The zero-point energy of springs on an infinite decorated chain of three sites per cell

Each site has a position x and a momentum p = −i∂/∂x. H is the sum of h over all shifts of the site numbers by multiples of 3. Enclose the ground-state energy per cell, e₀, for
  (a) 2h = p₁² + p₂² + p₃² + 4x₁² + 2x₂² + 2x₃² + 2(x₁ − x₃)² + (x₁ − x₄)² + (x₂ − x₃)² + (x₃ − x₅)²
  (b) 2h = p₁² + p₂² + p₃² + x₁² + 3x₂² + x₃² + (x₁ − x₃)² + 2(x₁ − x₄)² + (x₂ − x₃)² + 3(x₃ − x₅)²
  (c) 2h = p₁² + p₂² + p₃² + x₁² + 3x₂² + x₃² + (x₁ − x₃)² + 4(x₁ − x₄)² + (x₂ − x₃)² + 4(x₃ − x₅)²

Bounds are rounded outwards (lower ones down, upper ones up), and the rounded matrix W has its diagonal lowered where the proof needs it. Percentages come from the rounded numbers as printed.

(a) The potential is xᵀKx/2, with K = {K₁₁ = 8, K₁₃ = −2, K₁₄ = −1, K₂₂ = 4, K₂₃ = −1, K₃₃ = 6, K₃₅ = −1}, symmetric and periodic, with traces taken per cell. Dropping the springs gives e₀ ≥ 1 + √2 ≥ 2.4142, and a product of Gaussians gives e₀ ≤ ½Σ√Kᵢᵢ = 1 + √2 + √6/2 ≤ 3.6390. The exact answer is ½ tr √K, so let W be a rounded, symmetric √K. With A = ∇ + Wx and R = K − W², 2H = A†·A + ΣWᵢᵢ + xᵀRx. If R is diagonally dominant then R ⪰ 0, and ½ tr W is a lower bound. The energy of the state exp(−xᵀWx/2) exceeds that by ¼ tr(RW⁻¹), which is at most (tr R)/(4w) if W ⪰ w > 0.

Take W = {W₁₁ = 2.6, W₁₃ = −0.4, W₁₄ = −0.2, W₂₂ = 1.8, W₂₃ = −0.2, W₃₃ = 2.2, W₃₅ = −0.2}.
Then R = {R₁₁ = 1, R₁₂ = −0.08, R₁₃ = −0.08, R₁₄ = 0.04, R₁₅ = −0.08, R₁₆ = −0.08, R₁₇ = −0.04, R₂₂ = 0.68, R₂₃ = −0.2, R₂₅ = −0.04, R₃₃ = 0.92, R₃₄ = −0.08, R₃₅ = −0.2, R₃₆ = −0.04}, whose diagonal dominates by 0.44, 0.04, 0.2. So e₀ ≥ 3.3. Gershgorin's discs give w = 1.4, and e₀ ≤ 3.3 + 2.6/(4·1.4) = 527/140 ≤ 3.7643, which does not improve on the earlier upper bound.

Take W = {W₁₁ = 2.65, W₁₃ = −0.4, W₁₄ = −0.2, W₂₂ = 1.85, W₂₃ = −0.25, W₃₃ = 2.3, W₃₅ = −0.25}.
Then R = {R₁₁ = 0.7375, R₁₂ = −0.1, R₁₃ = −0.02, R₁₄ = 0.06, R₁₅ = −0.1, R₁₆ = −0.08, R₁₇ = −0.04, R₂₂ = 0.4525, R₂₃ = 0.0375, R₂₅ = −0.0625, R₃₃ = 0.425, R₃₄ = −0.08, R₃₅ = 0.0375, R₃₆ = −0.0625}, whose diagonal dominates by 0.1575, 0.0525, 0.045. So e₀ ≥ 3.4. Gershgorin's discs give w = 1.35, and e₀ ≤ 3.4 + 1.615/(4·1.35) = 799/216 ≤ 3.6991, which does not improve on the earlier upper bound.

Hence 3.4 ≤ e₀ ≤ 3.6390, a gap of 20% of the upper bound on what the springs add (3.639 − 2.4142 = 1.2248). Numerically (uncertified) e₀ ≈ 3.5789, so the lower bound has 75% of the slack.

(b) Now K = {K₁₁ = 6, K₁₃ = −1, K₁₄ = −2, K₂₂ = 7, K₂₃ = −1, K₃₃ = 6, K₃₅ = −3}. Without springs, e₀ ≥ 1 + √3/2 ≥ 1.8660, and a product of Gaussians gives e₀ ≤ ½Σ√Kᵢᵢ = √6 + √7/2 ≤ 3.7724.

Take W = {W₁₁ = 2, W₁₃ = −0.2, W₁₄ = −0.4, W₂₂ = 2.4, W₂₃ = −0.2, W₃₃ = 2.1, W₃₅ = −0.6}.
Then R = {R₁₁ = 1.64, R₁₂ = −0.04, R₁₃ = −0.18, R₁₄ = −0.4, R₁₅ = −0.12, R₁₆ = −0.08, R₁₇ = −0.16, R₂₂ = 0.84, R₂₃ = −0.1, R₂₅ = −0.12, R₃₃ = 1.15, R₃₄ = −0.08, R₃₅ = −0.3, R₃₆ = −0.12}, whose diagonal dominates by 0.02, 0.04, 0.17. So e₀ ≥ 3.25. Gershgorin's discs give w = 1, and e₀ ≤ 3.25 + 3.63/(4·1) = 4.1575, which does not improve on the earlier upper bound.

Take W = {W₁₁ = 2.24, W₁₂ = −0.02, W₁₃ = −0.22, W₁₄ = −0.44, W₁₅ = −0.04, W₁₆ = −0.02, W₁₇ = −0.04, W₂₂ = 2.5, W₂₃ = −0.22, W₂₅ = −0.02, W₃₃ = 2.26, W₃₄ = −0.02, W₃₅ = −0.62, W₃₆ = −0.04}.
Then R = {R₁₁ = 0.5408, R₁₂ = 0.0156, R₁₃ = −0.0584, R₁₄ = −0.0736, R₁₅ = 0.0396, R₁₆ = −0.0252, R₁₇ = −0.0148, R₁₈ = −0.0316, R₁₉ = −0.0184, R₁,₁₀ = −0.0352, R₁,₁₁ = −0.0016, R₁,₁₂ = −0.0008, R₁,₁₃ = −0.0016, R₂₂ = 0.3144, R₂₃ = 0.0048, R₂₄ = −0.0152, R₂₅ = −0.0372, R₂₆ = −0.0136, R₂₇ = −0.0008, R₂₈ = −0.0004, R₃₃ = 0.4072, R₃₄ = −0.0288, R₃₅ = −0.0712, R₃₆ = 0.0356, R₃₇ = −0.0184, R₃₈ = −0.038, R₃₉ = −0.002, R₃,₁₀ = −0.0008}, whose diagonal dominates by 0.0352, 0.0072, 0.0536. So e₀ ≥ 3.5. Gershgorin's discs give w = 0.96, and e₀ ≤ 3.5 + 1.2624/(4·0.96) = 3063/800 ≤ 3.8288, which does not improve on the earlier upper bound.

Hence 3.5 ≤ e₀ ≤ 3.7724, a gap of 14% of the upper bound on what the springs add (3.7724 − 1.866 = 1.9064). Numerically e₀ ≈ 3.6370, so the lower bound has 50% of the slack.

(c) Now K = {K₁₁ = 10, K₁₃ = −1, K₁₄ = −4, K₂₂ = 8, K₂₃ = −1, K₃₃ = 7, K₃₅ = −4}. Without springs, e₀ ≥ 1 + √3/2 ≥ 1.8660, and a product of Gaussians gives e₀ ≤ ½Σ√Kᵢᵢ = √2 + √7/2 + √10/2 ≤ 4.3183.

Keeping only the diagonal and the bonds, take W = {W₁₁ = 2.6, W₁₃ = −0.2, W₁₄ = −0.7, W₂₂ = 2.5, W₂₃ = −0.2, W₃₃ = 2.3, W₃₅ = −0.8}.
Then R = {R₁₁ = 2.22, R₁₂ = −0.04, R₁₃ = −0.02, R₁₄ = −0.36, R₁₅ = −0.16, R₁₆ = −0.14, R₁₇ = −0.49, R₂₂ = 1.07, R₂₃ = −0.04, R₂₅ = −0.16, R₃₃ = 0.99, R₃₄ = −0.14, R₃₅ = −0.16, R₃₆ = −0.16}, whose diagonal dominates by 0.02, 0.35, 0.17. So e₀ ≥ 3.7. Gershgorin's discs give w = 1, and e₀ ≤ 3.7 + 4.28/(4·1) = 4.77, which does not improve on the earlier upper bound.

Keeping only the entries with |i − j| ≤ 6, take W = {W₁₁ = 2.78, W₁₂ = −0.02, W₁₃ = −0.2, W₁₄ = −0.68, W₁₅ = −0.04, W₁₆ = −0.02, W₁₇ = −0.08, W₂₂ = 2.6, W₂₃ = −0.2, W₂₅ = −0.04, W₃₃ = 2.38, W₃₄ = −0.02, W₃₅ = −0.76, W₃₆ = −0.04, W₃₈ = −0.02}.
Then R = {R₁₁ = 1.2912, R₁₂ = 0.0236, R₁₃ = −0.0312, R₁₄ = −0.3368, R₁₅ = 0.0444, R₁₆ = −0.0504, R₁₇ = −0.018, R₁₈ = −0.0496, R₁₉ = −0.0304, R₁,₁₀ = −0.1088, R₁,₁₁ = −0.0036, R₁,₁₂ = −0.0016, R₁,₁₃ = −0.0064, R₂₂ = 0.6168, R₂₃ = −0.0696, R₂₄ = −0.0216, R₂₅ = 0.04, R₂₆ = −0.0164, R₂₇ = −0.0016, R₂₈ = −0.0056, R₃₃ = 0.6736, R₃₄ = −0.0584, R₃₅ = −0.2412, R₃₆ = 0.0152, R₃₇ = −0.0308, R₃₈ = 0.038, R₃₉ = −0.006, R₃,₁₀ = −0.0016, R₃,₁₁ = −0.0016}, whose diagonal dominates by 0.0024, 0.0144, 0.06. So e₀ ≥ 3.88. Gershgorin's discs give w = 0.96, and e₀ ≤ 3.88 + 2.5816/(4·0.96) ≤ 4.5523, which does not improve on the earlier upper bound.

Hence 3.88 ≤ e₀ ≤ 4.3183, a gap of 18% of the upper bound on what the springs add (4.3183 − 1.866 = 2.4523). Numerically e₀ ≈ 4.1139, so the lower bound has 53% of the slack.